Order of two Bloch levels at k = (1/2, 0, 1/2) in a body-centred tetragonal lattice with space group I4₁/amd

A particle in the infinite continuum has H = −∇² + V, with

V = 0.3 C₁ − 0.5 C₂
C₁ = cos x cos z − sin y sin z
C₂ = cos x sin y sin 2z

The coordinates are the phases bᵢ·r of the conventional cell's reciprocal basis, so ∇² = ∂x² + ∂y² + 0.25∂z², with energies in units of ħ²b₁²/2m. Reciprocal vectors G = (h, j, l) have integer entries with h + j + l even, and |G|² = h² + j² + 0.25l².

At Bloch vector k = (1/2, 0, 1/2), sector A is even under (x, y, z) → (x, −y + π, z), and odd under (−x, y + π, −z). Sector B is even under (x, −y + π, z) and (−x, −y, −z). Bound their lowest levels, E_A and E_B, and Δ = E_B − E_A.

Bounds are rounded outwards (lower ones down, upper ones up), and each term in a sum's upper bound is rounded up. Percentages, and bounds on Δ for this V, come from the printed numbers.

Term by term V ≥ −(0.3×2 + 0.5×1) = −1.1, and subdividing the cell proves V ≥ v = −0.546.

Sector A has symmetrized waves of kinetic energy 0.3125, 0.8125, 1.3125, …, of which nine are needed.

function | kinetic energy t | mean square
f₁ = sin(x/2 + z/2) | 0.3125 | 1/2
f₂ = sin(x/2 − 3z/2) | 0.8125 | 1/2
f₃ = cos(x/2 − z/2) sin y | 1.3125 | 1/4
f₄ = cos(x/2 + 3z/2) sin y | 1.8125 | 1/4
f₅ = sin(3x/2 − z/2) | 2.3125 | 1/2
f₆ = sin(3x/2 + 3z/2) | 2.8125 | 1/2
f₇ = cos(x/2 − 5z/2) sin y | 2.8125 | 1/4
f₈ = cos(3x/2 − 3z/2) sin y | 3.8125 | 1/4
f₉ = cos(3x/2 + 5z/2) sin y | 4.8125 | 1/4

C₁f₁ = −(1/4) f₁ − (1/4) f₂ − (1/2) f₃ + (1/2) f₄ + (1/4) f₅ + (1/4) f₆
C₂f₁ = (1/4) f₄ − (1/4) f₇ + (1/4) f₈ − (1/4) f₉
Vf₁ = −0.075 f₁ − 0.075 f₂ − 0.15 f₃ + 0.025 f₄ + 0.075 f₅ + 0.075 f₆ + 0.125 f₇ − 0.125 f₈ + 0.125 f₉

So f₁ has energy θ = 0.3125 − 0.075 = 0.2375, and squared couplings (after normalization) w₂ = 0.075² = 0.005625, w₃ = 0.15²/2 = 0.01125, w₄ = 0.025²/2 = 0.0003125, w₅ = 0.075² = 0.005625, w₆ = 0.075² = 0.005625, w₇ = 0.125²/2 = 0.0078125, w₈ = 0.125²/2 = 0.0078125 and w₉ = 0.125²/2 = 0.0078125. W = V − v is nonnegative with mean 0.471 in f₁, so Cauchy–Schwarz gives W ≥ |Wf₁⟩⟨Wf₁|/⟨f₁, Wf₁⟩ (Aronszajn). This rank-one term lifts the lowest level of −∇² + v from −0.2335 to at least E, for any E between that and the next level, 0.2665, at which Σ w/(t + v − E) ≤ 0.471²/(E + 0.2335) − 0.471. At E = 0.163 the left side is 0.005625/0.1035 + 0.01125/0.6035 + 0.0003125/1.1035 + 0.005625/1.6035 + 0.0134375/2.1035 + 0.0078125/3.1035 + 0.0078125/4.1035 ≤ 0.0544 + 0.0187 + 0.0003 + 0.0036 + 0.0064 + 0.0026 + 0.0020 = 0.0880 and the right is at least 0.0884, so E_A ≥ 0.163. V averages 0 in f₂, so f₁ + u f₂ has energy (0.2375 − 0.15 u + 0.8125 u²)/(1 + u²), and u = 0.13 gives E_A ≤ 0.228.

Sector B starts at t = 0.3125, 0.8125, 1.3125, …, of which nine are needed.

function | t | mean square
g₁ = cos(x/2 + z/2) | 0.3125 | 1/2
g₂ = cos(x/2 − 3z/2) | 0.8125 | 1/2
g₃ = sin(x/2 − z/2) sin y | 1.3125 | 1/4
g₄ = sin(x/2 + 3z/2) sin y | 1.8125 | 1/4
g₅ = cos(3x/2 − z/2) | 2.3125 | 1/2
g₆ = cos(3x/2 + 3z/2) | 2.8125 | 1/2
g₇ = sin(x/2 − 5z/2) sin y | 2.8125 | 1/4
g₈ = sin(3x/2 − 3z/2) sin y | 3.8125 | 1/4
g₉ = sin(3x/2 + 5z/2) sin y | 4.8125 | 1/4

C₁g₁ = (1/4) g₁ + (1/4) g₂ + (1/2) g₃ − (1/2) g₄ + (1/4) g₅ + (1/4) g₆
C₂g₁ = (1/4) g₄ − (1/4) g₇ − (1/4) g₈ + (1/4) g₉
Vg₁ = 0.075 g₁ + 0.075 g₂ + 0.15 g₃ − 0.275 g₄ + 0.075 g₅ + 0.075 g₆ + 0.125 g₇ + 0.125 g₈ − 0.125 g₉

Here θ = 0.3125 + 0.075 = 0.3875, and w₂ = 0.075² = 0.005625, w₃ = 0.15²/2 = 0.01125, w₄ = 0.275²/2 = 0.0378125, w₅ = 0.075² = 0.005625, w₆ = 0.075² = 0.005625, w₇ = 0.125²/2 = 0.0078125, w₈ = 0.125²/2 = 0.0078125 and w₉ = 0.125²/2 = 0.0078125. Now W has mean 0.621, and E = 0.22 lies between −0.2335 and 0.2665. The sum is 0.005625/0.0465 + 0.01125/0.5465 + 0.0378125/1.0465 + 0.005625/1.5465 + 0.0134375/2.0465 + 0.0078125/3.0465 + 0.0078125/4.0465 ≤ 0.121 + 0.021 + 0.037 + 0.004 + 0.007 + 0.003 + 0.002 = 0.195, against 0.621²/0.4535 − 0.621 ≥ 0.229, so E_B ≥ 0.22. V averages 0 in g₄, so g₁ + u g₄ has energy (0.3875 − 0.275 u + 0.90625 u²)/(1 + 0.5 u²), and u = 0.19 gives E_B ≤ 0.37.

So far −0.008 ≤ Δ ≤ 0.207, which leaves the order open. Now let P project on a sector's n functions of least kinetic energy, listed above or not. Ritz's upper bound ignores the rest. Schur's lower bound keeps the couplings to them, but lowers V to −0.546 among them. Aronszajn's lowers W = V + 0.546 ≥ 0 to WP(PWP)⁻¹PW, and also bounds the second level, which Temple's inequality needs.

sector | n | Ritz (upper) | Schur | Aronszajn | Temple | (upper − best lower)/splitting | time
A | 1 | 0.238 | 0.154 | 0.163 | −0.408 | 62% | 4 ms
A | 3 | 0.222 | 0.207 | 0.207 | 0.157 | 12% | 4 ms
A | 8 | 0.2142 | 0.2100 | 0.2101 | 0.1865 | 3.4% | 4 ms
A | 18 | 0.210612 | 0.210548 | 0.210549 | 0.209865 | 0.052% | 4 ms
A | 41 | 0.2105568 | 0.2105538 | 0.2105538 | 0.2105013 | 0.0025% | 7 ms
A | 91 | 0.21055400 | 0.21055399 | 0.21055399 | 0.21055393 | 8.3×10⁻⁶% | 18 ms
B | 1 | 0.39 | 0.21 | 0.22 | no bound | 141% | 4 ms
B | 3 | 0.362 | 0.314 | 0.318 | 0.222 | 36% | 4 ms
B | 8 | 0.3347 | 0.3307 | 0.3307 | 0.3060 | 3.3% | 5 ms
B | 18 | 0.33136 | 0.33117 | 0.33118 | 0.32920 | 0.15% | 6 ms
B | 41 | 0.3311987 | 0.3311962 | 0.3311962 | 0.3311466 | 0.0021% | 9 ms

Hence 0.12064220 ≤ Δ ≤ 0.12064471, and A is lower. Among all the levels at this k (uncertified), E_A is band 1 and E_B is band 2.

First-order perturbation theory gives Δ = 0.15. Second order gives 0.2375 − 0.005625/0.5 − 0.01125/1 − 0.0003125/1.5 − 0.005625/2 − 0.0134375/2.5 − 0.0078125/3.5 − 0.0078125/4.5 ≈ 0.2026 for A, which is provably too low, by about 6.6% of |Δ|. For B it gives 0.3875 − 0.005625/0.5 − 0.01125/1 − 0.0378125/1.5 − 0.005625/2 − 0.0134375/2.5 − 0.0078125/3.5 − 0.0078125/4.5 ≈ 0.3276, which is provably too low, by about 3.0% of |Δ|.

With λV in place of V, the two unrounded second-order sums predict Δ ≈ 0.15 λ − 0.025 λ².

λ | predicted | certified Δ
−1 | −0.175 | [−0.159, −0.158]
0.25 | 0.0359 | [0.0358, 0.0359]
0.5 | 0.0688 | [0.0679, 0.0680]
1 | 0.125 | [0.120, 0.121]
2 | 0.200 | [0.186, 0.187]
4 | 0.200 | [0.231, 0.232]